Confining the equilibrium size of ¹Σ⁺ in two electrons on charges 1, 1/2, 1 and 1/2 (line)

Two electrons move in the continuum around fixed point charges: X(1), X(2), X(3) and X(4) lie on a line in that order, with spacing R. In atomic units Ĥ = h₁ + h₂ + 1/r₁₂ + C/R, with h = −∇²/2 − 1/r_X(1) − (1/2)/r_X(2) − 1/r_X(3) − (1/2)/r_X(4). Here C/R is the centres' exact repulsion, so C is 3·(1/2)/1 + (1/4)/2 + 1/2 + (1/2)/3 ≈ 2.292. The point group is C∞v, of whose rotations about the z axis only multiples of 45° are used to sort the states. E(R) is the lowest level in ¹Σ⁺ (totally symmetric). Where is its minimum, with the shape held fixed?

Bounds are rounded outwards (lower ones down, upper ones up), C is rounded down in the bound for small R, and each chord's constant term comes from its rounded slope. Gaps and the percentage come from the printed numbers, and the gaps are rounded up.

At each size, h is replaced by certified lower bounds on its levels, and 1/r₁₂ by the smaller (Q r₁₂ Q)⁻¹ on a set Q of orbital pairs. That is Bazley's lower bound on E, and it also gives a ρ below the next level. A normalized ψ of K correlated Gaussians gives the upper bound λ, with residual r = (Ĥ − λ)ψ. For a shift c that makes Ĥ + c positive, (Ĥ − E)(Ĥ − ρ)/(Ĥ + c) ≥ 0. This weighted form of Temple's inequality puts E within the gap μ(ρ + c)/(ρ − λ) of λ, for a certified μ ≥ ⟨r|(Ĥ + c)⁻¹|r⟩, rounded up far enough to cover the rounding of λ. An uncertified scan with a small basis locates the well and guides the choice of sizes. At R = 1.95, where ρ = −0.734 and c = 3.125:

K | λ | weighted gap
8 | −0.959 | 0.0366·2.391/0.225 ≤ 0.389
16 | −0.972 | 0.0117·2.391/0.238 ≤ 0.118
32 | −0.9764 | 0.00279·2.391/0.2424 ≤ 0.0276
64 | −0.97747 | 0.000429·2.391/0.24347 ≤ 0.00422
128 | −0.977618 | 4.83×10⁻⁵·2.391/0.243618 ≤ 0.000475
256 | −0.9776349 | 4.65×10⁻⁶·2.391/0.2436349 ≤ 0.0000457

The well's lowest upper bound is U = −0.9776349, at R = 1.95. Other sizes, each with its own c, can do with fewer Gaussians where they lie well above that:

R | Bazley | ρ | K | λ | weighted gap | best lower bound L | seconds
0.8 | −0.6869 | 0.058 | 16 | −0.6489 | 0.0111·3.694/0.7069 ≤ 0.0581 | −0.6869 | 6.7
1.35 | −0.9651 | −0.567 | 64 | −0.94831 | 0.000416·2.636/0.38131 ≤ 0.00288 | −0.95119 | 9.3
1.65 | −0.9833 | −0.674 | 128 | −0.973327 | 4.69×10⁻⁵·2.638/0.299327 ≤ 0.000414 | −0.973741 | 17
1.79 | −0.9855 | −0.707 | 256 | −0.9766668 | 4.95×10⁻⁶·2.433/0.2696668 ≤ 0.0000447 | −0.9767115 | 41
1.865 | −0.9847 | −0.721 | 256 | −0.9773877 | 4.76×10⁻⁶·2.411/0.2563877 ≤ 0.0000448 | −0.9774325 | 43
1.9 | −0.9849 | −0.727 | 256 | −0.9775507 | 4.28×10⁻⁶·2.407/0.2505507 ≤ 0.0000412 | −0.9775919 | 44
1.95 | −0.9837 | −0.734 | 256 | −0.9776349 | 4.65×10⁻⁶·2.391/0.2436349 ≤ 0.0000457 | −0.9776806 | 41
2.01 | −0.9830 | −0.742 | 256 | −0.9775565 | 4.70×10⁻⁶·2.378/0.2355565 ≤ 0.0000475 | −0.9776040 | 40
2.04 | −0.9828 | −0.746 | 256 | −0.9774613 | 4.17×10⁻⁶·2.391/0.2314613 ≤ 0.0000431 | −0.9775044 | 38
2.09 | −0.9821 | −0.751 | 256 | −0.9772400 | 4.53×10⁻⁶·2.373/0.2262400 ≤ 0.0000476 | −0.9772876 | 40
2.18 | −0.9808 | −0.759 | 256 | −0.9767125 | 4.35×10⁻⁶·2.39/0.2177125 ≤ 0.0000478 | −0.9767603 | 36
2.32 | −0.9788 | −0.768 | 256 | −0.9757635 | 3.80×10⁻⁶·2.385/0.2077635 ≤ 0.0000437 | −0.9758072 | 34
2.52 | −0.9767 | −0.775 | 256 | −0.9745191 | 3.41×10⁻⁶·2.396/0.1995191 ≤ 0.0000410 | −0.9745601 | 34
2.8 | −0.9751 | −0.778 | 128 | −0.973374 | 3.02×10⁻⁵·2.404/0.195374 ≤ 0.000372 | −0.973746 | 15
2.9 | −0.9749 | −0.777 | 128 | −0.973148 | 2.85×10⁻⁵·2.413/0.196148 ≤ 0.000351 | −0.973499 | 15
3.1 | −0.9752 | −0.774 | 256 | −0.9729339 | 2.03×10⁻⁶·2.447/0.1989339 ≤ 0.0000250 | −0.9729589 | 39
3.15 | −0.9753 | −0.774 | 128 | −0.972911 | 2.14×10⁻⁵·2.439/0.198911 ≤ 0.000263 | −0.973174 | 14
3.3 | −0.9748 | −0.769 | 128 | −0.972945 | 1.78×10⁻⁵·2.477/0.203945 ≤ 0.000217 | −0.973162 | 16
3.5 | −0.9744 | −0.764 | 128 | −0.973142 | 1.48×10⁻⁵·2.482/0.209142 ≤ 0.000176 | −0.973318 | 17
3.9 | −0.9770 | −0.754 | 128 | −0.9738923 | 8.24×10⁻⁶·2.539/0.2198923 ≤ 0.0000952 | −0.9739875 | 14
4.7 | −0.9797 | −0.733 | 16 | −0.9752 | 0.00166·2.62/0.2422 ≤ 0.0180 | −0.9797 | 7.6

Scaling lengths by R turns R²Ĥ into a kinetic energy plus R times a fixed potential, so R²E is concave and lies above its chords. Between sizes a and b, R²(E − U) is therefore at least its own chord less |U|(R − a)(b − R). Give each size with L > U the reach w = R√((L − U)/|U|), rounded down. By Cauchy–Schwarz, E stays above U between two sizes whose reaches add up to more than the step between them:

R | L − U | w | w + next w, against the step
0.8 | 0.2907349 | 0.436 | 0.658 > 0.55
1.35 | 0.0264449 | 0.222 | 0.326 > 0.3
1.65 | 0.0038939 | 0.104 | 0.159 > 0.14
1.79 | 0.0009234 | 0.055 | 0.0818 > 0.075
1.865 | 0.0002024 | 0.0268 | 0.0394 > 0.035
1.9 | 0.0000430 | 0.0126 | —
1.95 | −0.0000457 | no reach | —
2.01 | 0.0000309 | 0.0113 | 0.0348 > 0.03
2.04 | 0.0001305 | 0.0235 | 0.0628 > 0.05
2.09 | 0.0003473 | 0.0393 | 0.1045 > 0.09
2.18 | 0.0008746 | 0.0652 | 0.1652 > 0.14
2.32 | 0.0018277 | 0.1 | 0.241 > 0.2
2.52 | 0.0030748 | 0.141 | 0.317 > 0.28
2.8 | 0.0038889 | 0.176 | 0.364 > 0.1
2.9 | 0.0041359 | 0.188 | 0.402 > 0.2
3.1 | 0.0046760 | 0.214 | 0.426 > 0.05
3.15 | 0.0044609 | 0.212 | 0.435 > 0.15
3.3 | 0.0044729 | 0.223 | 0.455 > 0.2
3.5 | 0.0043169 | 0.232 | 0.47 > 0.4
3.9 | 0.0036474 | 0.238 | —
4.7 | −0.0020651 | no reach | —

For small R, uniting the centres and dropping the electrons' repulsion (1s², charge 3) gives E ≥ −9 + 2.2916/R, which is at least 2.45 up to R = 0.2. Its reach there is 0.374, and 0.81 > 0.6 joins it to R = 0.8. Over R ≤ 3.9, then, E is lowest between R = 1.9 and 2.01 (±2.8%), which proves a local minimum. The chords there, rounded down to R²E ≥ 3.6347947 − 3.7704745R and 3.8219614 − 3.8664574R, keep E above −0.977805 and −0.977868, so that minimum is in [−0.977868, −0.9776349]. E is at least −0.9729589 at R = 3.1 and down to −0.9752 or less at 4.7, so a barrier separates the well from the latter size. Scaling a trial function of kinetic energy T from its own size a gives E(R) ≤ T(a/R)² + (λ − T)(a/R). That is weakest between R = 3.9 and 4.7, where T = 0.9829 and 0.9922, and keeps E below −0.965 all the way. So the barrier is between 0.0046760 and 0.012868 high. The minimum is at least 0.022132 above separated centres with one 1s electron on a charge 1 and one 1s electron on another charge 1 (−1/2 − 1/2 = −1). Bazley's bounds alone first exceed U at R = 1.35 and 2.52, going outwards.